Which of P, Q, G, T1 and T2 are needed: 8 electrons in 8 orbitals of adenine with its N1–H12 bond stretched to 2.45 Å

Adenine (C₅H₅N₅, SMILES Nc1ncnc2[nH]cnc12, with its heavy atoms numbered from the left), with its N1–H12 bond stretched from 1.00 to 2.45 Å. Bond lengths in Å: N5–C6 1.33; C6–N7 1.36; N9–C10 1.37; C2–C10, C6–C10 1.41. We keep 8 electrons in 8 localized RHF/6-31G orbitals, and freeze the other 62. Filled in the mean field: 1 = σ(C6–N7), 2 = σ(N9–C10), 3 = σ(C6–C10), 4 = π(C2–C10–C6). Empty: 5 = π*(N5–C6–C10), 6 = σ*(C6–N7), 7 = σ*(N9–C10), 8 = σ*(C6–C10).

H = Σ h_pq E_pq + ½ Σ (pq|rs)(E_pq E_rs − δ_qr E_ps), where E_pq = a_p†a_q + b_p†b_q, and a and b annihilate up and down electrons. Our bounds are for this finite model, defined by these rounded integrals, with h_pq = h_qp, (pq|rs) = (qp|rs) = (rs|pq) and all others zero. Repulsion integrals under 15 were replaced by their mean field. All energies are in millihartree.
h11 = −3731, h22 = −3824, h33 = −4140, h44 = −3090, h55 = −2746, h66 = −2583, h77 = −2686, h88 = −2943, h12 = −30, h13 = −162, h16 = −209, h17 = −21, h18 = −130, h23 = −143, h26 = 21, h27 = 293, h28 = 99, h36 = −74, h37 = 66, h38 = 89, h45 = −41, h67 = 68, h68 = −93, h78 = −68
(11|11) = 784, (11|22) = 266, (11|33) = 417, (11|44) = 298, (11|55) = 432, (11|66) = 707, (11|77) = 263, (11|88) = 419, (22|22) = 768, (22|33) = 411, (22|44) = 398, (22|55) = 318, (22|66) = 266, (22|77) = 705, (22|88) = 428, (33|33) = 742, (33|44) = 457, (33|55) = 464, (33|66) = 452, (33|77) = 433, (33|88) = 666, (44|44) = 414, (44|55) = 362, (44|66) = 312, (44|77) = 407, (44|88) = 448, (55|55) = 448, (55|66) = 457, (55|77) = 327, (55|88) = 466, (66|66) = 697, (66|77) = 267, (66|88) = 456, (77|77) = 700, (77|88) = 453, (88|88) = 652
(15|15) = 17, (16|16) = 169, (18|18) = 15, (24|24) = 24, (27|27) = 173, (28|28) = 17, (34|34) = 45, (35|35) = 22, (36|36) = 21, (37|37) = 19, (38|38) = 151, (45|45) = 75, (47|47) = 18, (48|48) = 21, (56|56) = 30, (58|58) = 30, (68|68) = 26, (78|78) = 26
(11|13) = 18, (11|16) = −50, (11|17) = 21, (11|27) = −17, (11|28) = −19, (11|36) = 37, (11|38) = 88, (11|45) = −77, (11|68) = 17, (11|78) = 20, (22|18) = 19, (22|23) = 16, (22|26) = −21, (22|27) = 41, (22|37) = −33, (22|38) = −89, (22|45) = 76, (22|68) = 22, (33|16) = 88, (33|18) = 30, (33|27) = −89, (33|28) = −30, (33|68) = 18, (33|78) = 15, (44|16) = 42, (44|18) = 16, (44|27) = −69, (44|38) = −43, (44|45) = 43, (55|16) = 61, (55|27) = −46, (55|28) = −15, (55|38) = 50, (55|45) = −44, (66|17) = 18, (66|27) = −22, (66|28) = −21, (66|36) = 26, (66|38) = 105, (66|45) = −84, (66|78) = 20, (77|16) = 17, (77|18) = 20, (77|26) = −18, (77|27) = 27, (77|37) = −25, (77|38) = −101, (77|45) = 79, (77|68) = 21, (88|16) = 91, (88|18) = 23, (88|27) = −95, (88|28) = −21
(15|56) = 16, (16|38) = 38, (16|45) = −27, (18|68) = 17, (24|47) = −17, (24|57) = −15, (27|38) = 38, (27|45) = −32, (28|78) = −18, (34|58) = −32, (35|48) = −17, (36|68) = 20, (37|78) = −18, (38|45) = −81

We want the energy E of the lowest singlet to within 0.7. In which order should the standard conditions be added, and which make others redundant? The variational 2-RDM (two-electron reduced density matrix) lower bound, or bootstrap, is a semidefinite program. Its unknowns are the one- and two-body moments (expectation values), and it minimizes ⟨H⟩ under conditions that the true state meets. The moments that it finds, the minimizer, need not be those of any state. They can be taken real, and averaged over spin rotations and the changes of orbitals' signs that leave H unchanged. They obey the sum rules ⟨N⟩ = 8, ⟨E_pq N⟩ = 8⟨E_pq⟩ and ⟨S²⟩ = 0, with ⟨b_p†a_q S₊⟩ = 0 since S₊ = Σ a_p†b_p annihilates a singlet. The usual conditions are ⟨O†O⟩ ≥ 0 for every O that removes two electrons (the P condition), adds two (Q) or moves one (G), and each splits into a singlet and a triplet block by the spin of O. We start with P alone. We leave aside doublet T2, which is by far the largest block. At each step we try several further conditions, and keep the cheapest that meets the target, or else the cheapest that gains at least half as much as the best.

For orbital 1, say, α1 = a1†a1, β1 = b1†b1, α1′ = 1 − α1, n1 = E11, m1 = 2 − n1, S1 is its spin, and z1, s1 and d1 project on zero, single and double occupation. A configuration lists the number of electrons in each orbital. The upper bound comes from a truncated configuration-interaction (CI) trial state, here multireference CISD (up to two electrons moved from 22220000, 22111001 or 20220020), at −18069.547. Its main configurations, with their weights rounded down, are 22220000 97.1%, 22111001 0.56%, 20220020 0.53%, 02220200 0.47%, 22202000 0.43%, 22020002 0.34%. We build several such states with the help of full CI, which is affordable here, and pick one with a small error. Full CI also guides the search, by showing how much is left to gain. Numbers are computed in floating point unless they are called proved. Proved bounds are rounded outwards. Unproved energies and gains can be off by 1 in their last digit, as we round them so that they add up. Working uses the printed numbers, an expectation value given without working uses the unrounded moments, and a 0 may be a small number rounded.

Step 1. P alone gives −23304.639, which leaves a gap of 5235.092. We show a few of the moments, rounded, in units of 10⁻³. We mostly pick ones that differ a lot from the trial state's, or that a test below depends on.
moment | meaning | trial state | minimizer
m2 | holes in σ(N9–C10) | 12 | −1823
z1 | σ(C6–N7) empty | 5 | −2603
z2 | σ(N9–C10) empty | 6 | −2816
m1m2 | holes in σ(C6–N7) times holes in σ(N9–C10) | 0 | 13179
S1·S2 | spin correlation of σ(C6–N7) and σ(N9–C10) | 0 | −2579
E31 | an electron from σ(C6–N7) to σ(C6–C10) | 2 | 956
E61 | an electron from σ(C6–N7) to σ*(C6–N7) | 2 | 603
Against the trial state, the minimizer changes the terms of H that move no electrons by −4316.99. Among the others, it saves most on moving an electron from σ(C6–N7) to σ(C6–C10) (−310.76), then an electron from σ(C6–N7) to σ*(C6–N7) (−241.59), then an electron from σ(N9–C10) to σ*(N9–C10) (−181.96).

To find the numbered tests, we scan thousands of simple inequalities at the minimizer, and pick a few that it breaks, favouring short ones with a large estimated gain.

(1) This tests a diagonal element of Q on σ(N9–C10), with u = a2†b2†.
⟨u†u⟩ = ⟨α2′β2′⟩ = ⟨z2⟩ = −2816, which is impossible. The trial state gives 5.5.

(2) An odd number of electrons in σ(C6–N7), σ(N9–C10) and σ*(N9–C10) leaves a net spin. With Y = m1 − m2 + n7 − 1 and T = S1 + S2 + S7, Y + 2Tz is odd, so its square is at least 1, and averaging over rotations gives 3Y² + 4T² ≥ 3.
⟨Y²⟩ = ⟨1 − m1 + 3 m2 − n7 + 2 z1 + 2 z2 + 2 d7 − 2 m1m2 + 2 m1n7 − 2 m2n7⟩ = 1000 − (−1608) + 3(−1823) − 76 + 2(−2603) + 2(−2816) + 2(2) − 2(13179) + 2(−353) − 2(140) = −41115
⟨T²⟩ = ⟨¾ s1 + ¾ s2 + ¾ s7 + 2 S1·S2 + 2 S1·S7 + 2 S2·S7⟩ = ¾(3598) + ¾(3809) + ¾(72) + 2(−2579) + 2(−55) + 2(0) ≈ 341
⟨3Y² + 4T² − 3⟩ = 3(−41115) + 4(341) − 3000 = −124981, which is impossible. The trial state gives 1.6.

Erdahl's T1 condition is ⟨O†O + OO†⟩ ≥ 0 for any sum O of products of three annihilators. The three-body terms cancel. T2 is like T1, but for products of a creator followed by two annihilators. Doublet or quartet limits O to that spin.
A condition's cost is its number of Lagrange multipliers: one for an equation or inequality, and r(r + 1)/2 for each spin block with r rows, which makes 6304 for P, Q and G. Its least eigenvalue is that of its matrix at the current minimizer, in the moments' units, with a row for each distinct product of operators. Its gain is the rise in the bound when we add it and solve again.
condition | cost | least eigenvalue | gain
singlet Q | 666 | −2984 | 4304.291
triplet Q | 406 | −1000 | 3508.826
singlet G | 2080 | −11950 | 5208.224
triplet G | 2080 | −5974 | 4844.118
doublet T1 | 14196 | −2991 | 5135.877
quartet T1 | 1596 | −1000 | 3487.100
quartet T2 | 25200 | −5976 | 5122.268
We keep triplet Q, and the gap falls to 1726.266.

Step 2.
moment | meaning | trial state | minimizer
z1 | σ(C6–N7) empty | 5 | −982
m1n6 | holes in σ(C6–N7) times electrons in σ*(C6–N7) | 20 | 34
S1·S4 | spin correlation of σ(C6–N7) and π(C2–C10–C6) | 0 | −2662
S2·S3 | spin correlation of σ(N9–C10) and σ(C6–C10) | 0 | −2776
E54 | an electron from π(C2–C10–C6) to π*(N5–C6–C10) | −42 | 416
With K = n5 + n6 + n7 + n8 electrons excited, ⟨K(K − 1)⟩/⟨K⟩ would be 1 for double excitations alone. It is 1.02 in the trial state and 1.58 in the minimizer, whose excitations come in larger bunches.

(3) This tests a diagonal element of Q on σ(C6–N7), with u = a1†b1†.
⟨u†u⟩ = ⟨α1′β1′⟩ = ⟨z1⟩ = −982, which is impossible. The trial state gives 4.9.

(4) This tests a diagonal element of T1 on σ(C6–N7) and σ*(C6–N7), with u = a1b1a6, writing (u,v) for ⟨u†v + vu†⟩.
(u,u) = ⟨α1β1α6 + α1′β1′α6′⟩ = ⟨½ n6 + z1 − ½ m1n6⟩ = ½(19) + (−982) − ½(34) = −989.5, which is impossible. The trial state gives 0.1.

condition | cost | least eigenvalue | gain
singlet Q | 666 | −989 | 1515.873
singlet G | 2080 | −2919 | 1703.888
triplet G | 2080 | −1950 | 1454.422
doublet T1 | 14196 | −994 | 1668.331
quartet T1 | 1596 | −28 | 23.437
quartet T2 | 25200 | −1956 | 1667.722
The last addition has cut the gain of quartet T1 from 3487.100 to 23.437. We keep singlet Q, and the gap falls to 210.393.

Step 3.
moment | meaning | trial state | minimizer
m3m4 | holes in σ(C6–C10) times holes in π(C2–C10–C6) | 6 | 289
m4n8 | holes in π(C2–C10–C6) times electrons in σ*(C6–C10) | 7 | 153
n5n8 | electrons in π*(N5–C6–C10) times electrons in σ*(C6–C10) | 6 | 286
S3·S4 | spin correlation of σ(C6–C10) and π(C2–C10–C6) | −2 | 12
E83E54 | electrons from σ(C6–C10) to σ*(C6–C10) and from π(C2–C10–C6) to π*(N5–C6–C10) | 143 | 1062
⟨K(K − 1)⟩/⟨K⟩ is 5.40, against 1.02 in the trial state.

(5) This tests a diagonal element of G on σ(C6–C10) and π(C2–C10–C6), with u = a3†a4.
⟨u†u⟩ = ⟨α3′α4⟩ = ⟨½ m3 − ¼ m3m4 − ⅓ S3·S4⟩ = ½(77) − ¼(289) − ⅓(12) ≈ −38, which is impossible. The trial state gives 6.3.

(6) This tests the amplitude for moving two electrons from σ(C6–C10) and π(C2–C10–C6) to π*(N5–C6–C10) and σ*(C6–C10) with the T1 operators u = a3a4b8, v = b3a4a8 and w = a5a8b8.
(u,u) = ⟨α3α4β8 + α3′α4′β8′⟩ = ⟨½ n8 + ¼ m3m4 − ¼ m3n8 − ¼ m4n8 + ⅓ S3·S4 − ⅓ S3·S8 − ⅓ S4·S8⟩ = 38
(v,v) = ⟨β3α4α8 + β3′α4′α8′⟩ = ⟨½ n8 + ¼ m3m4 − ¼ m3n8 − ¼ m4n8 − ⅓ S3·S4 − ⅓ S3·S8 + ⅓ S4·S8⟩ = 30
(w,w) = ⟨α5α8β8 + α5′α8′β8′⟩ = ⟨1 − ½ n5 − n8 + d8 + ½ n5n8⟩ = 1065
(u,v) = ⟨−a3†b8†b3a8⟩ = ⟨⅔ S3·S8⟩ = 0
(u,w) = ⟨a5†a8†a4a3⟩ = ⟨⅙ E53E84 − ⅙ E83E54⟩ = −273
(v,w) = ⟨a5†b8†b3a4⟩ = ⟨⅙ E53E84 + ⅓ E83E54⟩ = 258
For O = 3u − 3v + w, (O,O) = 9(38) + 9(30) + 1065 − 18(0) + 6(−273) − 6(258) = −1509, which is impossible. The trial state gives 669.

condition | cost | least eigenvalue | gain
singlet G | 2080 | −664 | 199.082
triplet G | 2080 | −50 | 18.654
doublet T1 | 14196 | −133 | 160.298
quartet T1 | 1596 | −92 | 78.682
quartet T2 | 25200 | −180 | 160.788
The last addition has raised the gain of quartet T1 from 23.437 to 78.682. We keep singlet G, and the gap falls to 11.311.

Step 4. The unit is now 10⁻⁴.
moment | meaning | trial state | minimizer
d7 | σ*(N9–C10) doubly occupied | 57 | 96
z1 | σ(C6–N7) empty | 49 | 90
m1n5 | holes in σ(C6–N7) times electrons in π*(N5–C6–C10) | 8 | 178
m4n7 | holes in π(C2–C10–C6) times electrons in σ*(N9–C10) | 13 | 192
E61² | a pair from σ(C6–N7) to σ*(C6–N7) | −1379 | −1805
Against the trial state, the minimizer changes the terms of H that move no electrons by +15.92. Among the others, it saves most on moving a pair from σ(C6–N7) to σ*(C6–N7) (−7.19), then a pair from σ(N9–C10) to σ*(N9–C10) (−6.48), then a pair from σ(C6–C10) to σ*(C6–C10) (−4.97).
⟨K(K − 1)⟩/⟨K⟩ is 2.63, against 1.02 in the trial state.

(7) This tests the spins and occupations of σ(C6–N7) with the G operators u = α1′ and v = β1′.
⟨u†u⟩ = ⟨α1′⟩ = ⟨½ m1⟩ = ½(116) = 58
⟨v†v⟩ = ⟨β1′⟩ = ⟨½ m1⟩ = ½(116) = 58
⟨u†v⟩ = ⟨α1′β1′⟩ = ⟨z1⟩ = 90
For O = u − v, ⟨O†O⟩ = 58 + 58 − 2(90) = −64, which is impossible. The trial state gives 11.5.

(8) The spin of σ*(N9–C10) can't pair fully with σ(C6–N7) and σ(N9–C10) at once. They have spin j ≤ 1, and its product with a spin ½ is at least −(j + 1)/2. So S7·(S1 + S2) ≥ −s7.
⟨s7 + S1·S7 + S2·S7⟩ = −67 + 20 + (−55) = −102, which is impossible. The trial state gives 3.6.

condition | cost | least eigenvalue | gain
triplet G | 2080 | −105 | 7.830
doublet T1 | 14196 | −61 | 9.780
quartet T1 | 1596 | −39 | 2.065
quartet T2 | 25200 | −108 | 10.066
We keep triplet G, and the gap falls to 3.481.

Step 5.
moment | meaning | trial state | minimizer
m1m4 | holes in σ(C6–N7) times holes in π(C2–C10–C6) | 6 | 86
m1n5 | holes in σ(C6–N7) times electrons in π*(N5–C6–C10) | 8 | 85
m1n6 | holes in σ(C6–N7) times electrons in σ*(C6–N7) | 205 | 231
m4n7 | holes in π(C2–C10–C6) times electrons in σ*(N9–C10) | 13 | 93
E53E84 | electrons from σ(C6–C10) to π*(N5–C6–C10) and from π(C2–C10–C6) to σ*(C6–C10) | −307 | −235
⟨K(K − 1)⟩/⟨K⟩ is 1.96, against 1.02 in the trial state.

(9) This tests the spins and occupations of σ(C6–N7), π*(N5–C6–C10) and σ*(C6–N7) with the T1 operators u = a1a5b6 and v = b1a5a6.
(u,u) = ⟨α1α5β6 + α1′α5′β6′⟩ = ⟨½ m1 − ¼ m1n5 − ¼ m1n6 + ¼ n5n6 + ⅓ S1·S5 − ⅓ S1·S6 − ⅓ S5·S6⟩ = ½(120) − ¼(85) − ¼(231) + ¼(50) + ⅓(−3) − ⅓(−4) − ⅓(2) ≈ −6.8, which is already impossible
(v,v) = ⟨β1α5α6 + β1′α5′α6′⟩ = ⟨½ m1 − ¼ m1n5 − ¼ m1n6 + ¼ n5n6 − ⅓ S1·S5 − ⅓ S1·S6 + ⅓ S5·S6⟩ = ½(120) − ¼(85) − ¼(231) + ¼(50) − ⅓(−3) − ⅓(−4) + ⅓(2) = −3.5, which is already impossible
(u,v) = ⟨−a1†b6†b1a6⟩ = ⟨⅔ S1·S6⟩ = ⅔(−4) ≈ −2.7
For O = u + v, (O,O) = −6.8 + (−3.5) + 2(−2.7) = −15.7, which is impossible. The trial state gives 1.

(10) This tests a diagonal element of T2 on σ(C6–N7), π(C2–C10–C6) and σ*(C6–N7), with u = b4†a1a6.
(u,u) = ⟨α1β4′α6 + α1′β4α6′⟩ = ⟨½ m1 − ¼ m1m4 − ¼ m1n6 + ¼ m4n6 + ⅓ S1·S4 + ⅓ S1·S6 + ⅓ S4·S6⟩ = ½(120) − ¼(86) − ¼(231) + ¼(53) + ⅓(4) + ⅓(−4) + ⅓(−5) ≈ −7.7, which is impossible. The trial state gives 1.

condition | cost | least eigenvalue | gain
doublet T1 | 14196 | −25 | 2.457
quartet T1 | 1596 | −9.4 | 0.381
quartet T2 | 25200 | −26 | 2.282
We keep doublet T1, and the gap falls to 1.024.

We stop here, at our limit of five steps.

The bound falls short of the target.

T2′ extends T2 by letting each of its two squares add its own single annihilators, on any of the same orbitals, to O.
We are left with singlet P, triplet P, triplet Q, singlet Q, singlet G, triplet G and doublet T1, which cost 20500 and leave 1.024. For comparison, P, Q and G leave 3.481, and all nine blocks leave 0.853. Adding all of T2′ to those, at a cost of 164856, would leave 0.351.

For the conditions that we kept, the Lagrange multipliers write H as a constant plus terms with nonnegative expectation values (a sum-of-squares certificate, too long to print). Rounding them and the trial state, checking in exact arithmetic and rounding the result outwards proves −18070.572 ≤ E ≤ −18069.546.
Evaluating the certificate in the trial state shows where the remaining gap is, rounded so as to add up: 0.044 in singlet P, 0.010 in triplet P, 0.003 in triplet Q, 0.041 in singlet Q, 0.506 in singlet G, 0.122 in triplet G and 0.298 in doublet T1. Full CI gives −18069.811, so 0.264 of the gap is the trial state's own error.